Is there a gap in a dipole-conserving chain of thin-torus type?

Each site of an infinite chain has the states |0⟩, |1⟩, |2⟩, and H = Σhᵢ, where hᵢ acts on 3 consecutive sites as P₁ + (1/4)P₂, with orthogonal projectors on
P₁: |020⟩ − |101⟩
P₂: the span of |011⟩, |012⟩, |021⟩, |022⟩, |102⟩, |110⟩, |111⟩, |112⟩, |120⟩, |121⟩, |122⟩, |201⟩, |202⟩, |210⟩, |211⟩, |212⟩, |220⟩, |221⟩, |222⟩
Bound Δ, the infimum of the positive spectrum over all finite defects and domain walls between zero-energy states.

All bounds are rounded outwards (lower ones down, upper ones up). The percentage width comes from the printed bounds, as does the percentage after “at least”, which is rounded down.

The moves conserve the count N(1) + 2N(2). Up to period 3, the repeating patterns on which no term acts are 0 and 001.

Upper bounds. H maps a finite defect in such patterns only to other shapes and positions of it, and any positive level among these is at least Δ. A search of thousands of defects for low levels gave these examples:
- …000 2 000… and …000 101 000… form a closed class, which stays in place. On it 2H = [[1,−1], [−1,1]]. Here there is 1 zero mode, and the next level is 1.
- …000 102 000… and …000 1101 000… form a closed class, which stays in place. On it 4H = [[3,−2], [−2,4]]. Here the lowest level is (7 − √17)/8 ≤ 0.3597.
- …000 2002 000…, …000 10102 000…, …000 20101 000… and …000 101101 000… form a closed class, which stays in place. On it 4H = [[4,−2,−2,0], [−2,5,0,−2], [−2,0,5,−2], [0,−2,−2,6]]. Here the lowest level is (5 − √17)/4 ≤ 0.2193.

On 4 sites, h₁+h₂ splits the strings on which it acts into connected classes:
0011 (and 9 more with this spectrum): 1/4
0020 0101 (and 1 more with this spectrum): [[1,−1], [−1,1]]/2, eigenvalues 0, 1
0110 (and 47 more with this spectrum): 1/2
0201 1011 (and 3 more with this spectrum): [[3,−2], [−2,3]]/4, eigenvalues 1/4, 5/4

On 5 sites, h₁+h₂+h₃ has these classes:
00011 (and 25 more with this spectrum): 1/4
00020 00101 (and 2 more with this spectrum): [[1,−1], [−1,1]]/2, eigenvalues 0, 1
00110 (and 28 more with this spectrum): 1/2
00201 01011 (and 3 more with this spectrum): [[3,−2], [−2,3]]/4, eigenvalues 1/4, 5/4
01020 01101 (and 1 more with this spectrum): [[3,−2], [−2,4]]/4, characteristic polynomial 4x² − 7x + 2, eigenvalues (7 − √17)/8, (7 + √17)/8
01102 (and 119 more with this spectrum): 3/4
02001 10020 10101: [[1,0,−1], [0,1,−1], [−1,−1,2]]/2, eigenvalues 0, 1/2, 3/2
02002 10102 (and 1 more with this spectrum): [[2,−2], [−2,3]]/4, characteristic polynomial 8x² − 10x + 1, eigenvalues (5 − √17)/8, (5 + √17)/8
02011 10111 (and 11 more with this spectrum): [[2,−1], [−1,2]]/2, eigenvalues 1/2, 3/2
02020 02101 10120: [[5,−2,−2], [−2,4,0], [−2,0,4]]/4, characteristic polynomial (x − 1)(4x² − 9x + 3), eigenvalues (9 − √33)/8, 1, (9 + √33)/8

A short certificate, checked exactly, is M = 0.35{h₁,h₂} + 0.15{h₂,h₃} + 0.15{h₃,h₄} + 0.35{h₄,h₅} + 0.4{h₁,h₃} + 0.2{h₂,h₄} + 0.4{h₃,h₅} + 0.5{h₁,h₄} + 0.5{h₂,h₅} + {h₁,h₅} + ΣᵢΣ_P aᵢ(P) g(P) Pᵢ ≥ 0, where h = Σg(P) P:
projector | g | a₁, a₂, a₃, a₄, a₅ | g − Σa
P₁ | 1 | 0.2, 0.1, 0.35, 0.11, 0.16 | 0.08
P₂ | 1/4 | 0.06, −0.07, 0.19, −0.07, 0.06 | 0.08
The anticommutators have total weight 1 at each distance up to 4, as in H², and farther terms commute and have products ≥ 0. So the translates of M add up to at most H² − 0.08H, and Δ ≥ 0.08.

Lower bounds. Let εₘ be the least nonzero level of m consecutive terms with open ends. Terms more than 2 apart commute, so their products are ≥ 0, and ‖h‖ ≤ 1. Squaring the block and adding its translates, as Knabe did, then gives Δ ≥ (mεₘ − 2²)/(m − 2), which no length below makes positive. More flexibly, a semidefinite program makes Σᵢⱼhᵢhⱼ/(m − |i − j|) − γΣhᵢ/m + Y⊗1 − 1⊗Y ≥ 0 on the block, where Y acts on the excited states of m − 1 terms, within each class of strings that they connect. Over all translates Y cancels and only distant products are missing, so H² ≥ γH and Δ ≥ γ.
m | largest matrix | εₘ ≥ | in the class of | unknowns in Y | γ | seconds
3 | 3 | 0.1096 | 02002 | 72 | none | 0.08
4 | 4 | 0.1096 | 002002 | 247 | none | 0.2
5 | 5 | 0.1096 | 0002002 | 807 | 0.200 | 8

What mattered at m = 5. Each version of that inequality is limited by a worst block state (uncertified), whose products at distance 0, 1, … add up to about the best γ, in units of its energy. With Y = 0 it has 38.4, ≈0, 23.2, ≈0, 38.4% of its energy on successive terms (averaged over degenerate states), whereas Y forces equal shares.
version | % of its energy in the leading parts of h | products by distance | γ
Y = 0 | P₂: 77, P₁: 23 | 0.424, ≈0, −0.497, ≈0, ≈0 | none
no products beyond distance 2 | P₁: 100 | 1.000, ≈0, −1.000 | none
full | P₂: 74, P₁: 26 | 0.446, 0.095, −0.348, 0.003, 0.005 | 0.200

So 0.200 ≤ Δ ≤ 0.2193, a width of 8.8% of the upper bound. The level ε₅ ≤ 0.1097, with 43, ≈0, 14, ≈0, 43% of its energy on successive terms (averaged over its degenerate states), lies at least 45% below Δ: the ends put it inside the bulk gap.